Casimir bounds for Fe₈ as a butterfly with four outer sites

All 8 sites are Fe³⁺ (s = 5/2). H = Σ J Sᵢ·Sⱼ over 13 bonds (model values, cm⁻¹):
J = 120 on 1–3, 1–4, 2–3, 2–4
J = 100 on 1–2
J = 35 on 3–5, 3–7, 4–6, 4–8
J = 15 on 1–5, 1–6, 2–7, 2–8
Bound E₀, the lowest of its 1,679,616 energies, by splitting H into solvable pieces.

Bounds are rounded outwards (lower ones down, upper ones up). Gaps, the slack and its shares come from the printed numbers.

If H is a sum of pieces, E₀ is at least the sum of their lowest eigenvalues. S(A) sums the spins on the sites A, so S(A)² = Σ s(s+1) + 2Σ Sᵢ·Sⱼ. Two such spins of sizes a and b, coupled to c (written a ⊗ b → c), have S(A)·S(B) = [c(c+1) − a(a+1) − b(b+1)]/2. Images are under the 4 symmetries generated by (3 4)(5 6)(7 8) and (1 2)(5 7)(6 8).

Minimizing each bond, E₀ ≥ −100×(5/2)×(5/2 + 1) − 4×120×(5/2)×(5/2 + 1) − 4×15×(5/2)×(5/2 + 1) − 4×35×(5/2)×(5/2 + 1) = −6825. That would need S₁·S(2…6) = −5×8.75 = −43.75, below its minimum −33.75.

A star is a site with some of its neighbours. A linear program shares the couplings among stars:
  15 S₁·S(2,3,4,5) ≥ −15×(5/2)×(10 + 1) = −412.5; likewise S₁·S(2,3,4,6), S₂·S(1,3,4,7) and S₂·S(1,3,4,8)
  20 S₁·S(2,3,4) ≥ −20×(5/2)×(15/2 + 1) = −425; likewise S₂·S(1,3,4)
  35 S₃·S(1,2,5) ≥ −35×(5/2)×(15/2 + 1) = −743.75; likewise S₃·S(1,2,7), S₄·S(1,2,6) and S₄·S(1,2,8)
Pairs in several pieces get their full J: 2×20 + 4×15 = 100 on 1–2; 2×35 + 20 + 2×15 = 120 on 1–3 (and pairs equivalent by symmetry). So E₀ ≥ −4×412.5 − 2×425 − 4×743.75 = −5475. No weights do better: ⟨Sᵢ·Sⱼ⟩ = −6.25 on 1–2, 1–5, 1–6, 2–7, 2–8, 3–5, 3–7, 4–6, 4–8; −7.5 on 1–3, 1–4, 2–3, 2–4 obeys all such inequalities at this energy. But it makes S(1,2,3)² = 26.25 + 2×(−6.25 − 2×7.5) = −16.25, below its minimum 0.75.

Adding triangles:
  20 S₃·S(1,2,5,7) ≥ −20×(5/2)×(10 + 1) = −550; likewise S₄·S(1,2,6,8)
  35 S₁·S(3,4) ≥ −35×(5/2)×(5 + 1) = −525; likewise S₂·S(3,4)
  25 S(1,2,3)² ≥ 25×(1/2)×(3/2) = 18.75; likewise S(1,2,4)²
  7.5 S(1,3,5)² ≥ 7.5×(1/2)×(3/2) = 5.625; likewise S(1,4,6)², S(2,3,7)² and S(2,4,8)²
Pairs in several pieces get their full J: 2×50 = 100 on 1–2; 50 + 35 + 20 + 15 = 120 on 1–3; 20 + 15 = 35 on 3–5 (and pairs equivalent by symmetry). Subtract the squares' s(s+1) terms, 240×8.75 = 2100. So E₀ ≥ −2×550 − 2×525 + 2×18.75 + 4×5.625 − 2100 = −4190. Bicliques such as S(1,2)·S(3,4) gain nothing.

S(A)², S(B)² and S(A)·S(B) commute, so mixed pieces are solvable too, bonded or not:
  35 S₃·S(1,2,5,7) + (45/11) S(1,2,5,7)² is least at 5/2 ⊗ 10 → 15/2: 35×(−55/2) + (45/11)×110 = −1025/2 [2 images]
  85 S(1,2)·S(3,4) + 50 S(1,2)² is least at 5 ⊗ 5 → 0: 85×(−30) + 50×30 = −1050
  −(90/11) S(1,5)·S(2,7) + (75/22) S(1,5)² + (75/22) S(2,7)² is least at 5 ⊗ 5 → 10: −(90/11)×25 + (75/22)×30 + (75/22)×30 = 0 [2 images]
Pairs in several pieces get their full J: 100 + 2×90/11 − 2×90/11 = 100 on 1–2; 85 + 35 = 120 on 1–3; 90/11 + 75/11 = 15 on 1–5; 90/11 − 90/11 = 0 on 1–7, 5–7 (and pairs equivalent by symmetry). Subtract the squares' s(s+1) terms, 160×(35/4) = 1400. So E₀ ≥ −2×1025/2 − 1050 − 1400 = −3475.

Any state's mean energy bounds E₀ from above. A collinear state with 3, 4 down frustrates 1–2, 1–5, 1–6, 2–7, 2–8 and gives −4×750 − 4×218.75 + 4×93.75 + 625 = −2875. In a coupled state Sᵢ acts as gᵢS(A) (projection theorem), with g = 1 at first. Joining A to B adds the energy K times the product S(A)·S(B), where K = Σ J gᵢgⱼ over the bonds between them:
  Align S(2,7,8) to 15/2: g = 1/3, inner bonds 2×15×6.25 = 187.5.
  Align S(3,4) to 5: g = 1/2.
  Align S(5,6) to 5: g = 1/2.
  S₁ with S(3,4), 5/2 ⊗ 5 → 5/2: product (8.75 − 8.75 − 30)/2 = −15, K = 2×120×(1/2) = 120, energy −1800; g scales by (8.75 − 15)/8.75 = −5/7 and 12/7.
  S(1,3,4) with S(2,7,8), 5/2 ⊗ 15/2 → 5: product (30 − 8.75 − 63.75)/2 = −21.25, K = 100×(−5/7)×(1/3) + 2×120×(1/3)×(6/7) + 2×35×(1/3)×(6/7) = 1360/21, energy −28900/21; g scales by (8.75 − 21.25)/30 = −5/12 and 17/12.
  S(1,2,3,4,7,8) with S(5,6), 5 ⊗ 5 → 10: product (110 − 30 − 30)/2 = 25, K = 2×15×(25/84)×(1/2) + 2×35×(−5/14)×(1/2) = −225/28, energy −5625/28.
So E₀ ≤ 187.5 − 1800 − 28900/21 − 5625/28 = −38275/12, with S = 10.

method | certified E₀ | relative gap to −3341.6
13 bonds | ≥ −6825.0 | 104%
+ 78 stars | ≥ −5475.0 | 64%
+ 6 triangles | ≥ −4190.0 | 25%
+ 5 bicliques | ≥ −4190.0 | 25%
5 pieces as above | ≥ −3475.0 | 4.0%
SDP, ⟨O†O⟩ ≥ 0 for O linear in the spins (10 moments, <0.1 s) | ≥ −4030.2 | 21%
SDP, O quadratic (128 moments, 0.2 s) | ≥ −3356.3 | 0.44%
collinear | ≤ −2875.0 | 14%
coupled | ≤ −3189.5 | 4.6%
matrix-product state (80 multiplets kept, S = 10, 3 s) | ≤ −3341.6 | 0

Uncertified ⟨Sᵢ·Sⱼ⟩, averaged over images, in the matrix-product state (coupled state in brackets): 6.25 (5.06) on 1–2, −7.25 (−6.79) on 1–3, 5.50 (4.99) on 1–5, −5.82 (−5.27) on 3–5. The last split's slack, −3341.6 + 3475 = 133.4, divides among its pieces by how far their means in that state (from unrounded correlations) exceed their minima:
piece | mean | minimum | share with images
85 S(1,2)·S(3,4) + 50 S(1,2)² | −966 | −1050 | 63%
35 S₃·S(1,2,5,7) + (45/11) S(1,2,5,7)² | −489.8 | −512.5 | 34%
−(90/11) S(1,5)·S(2,7) + (75/22) S(1,5)² + (75/22) S(2,7)² | 2.0 | 0 | 3%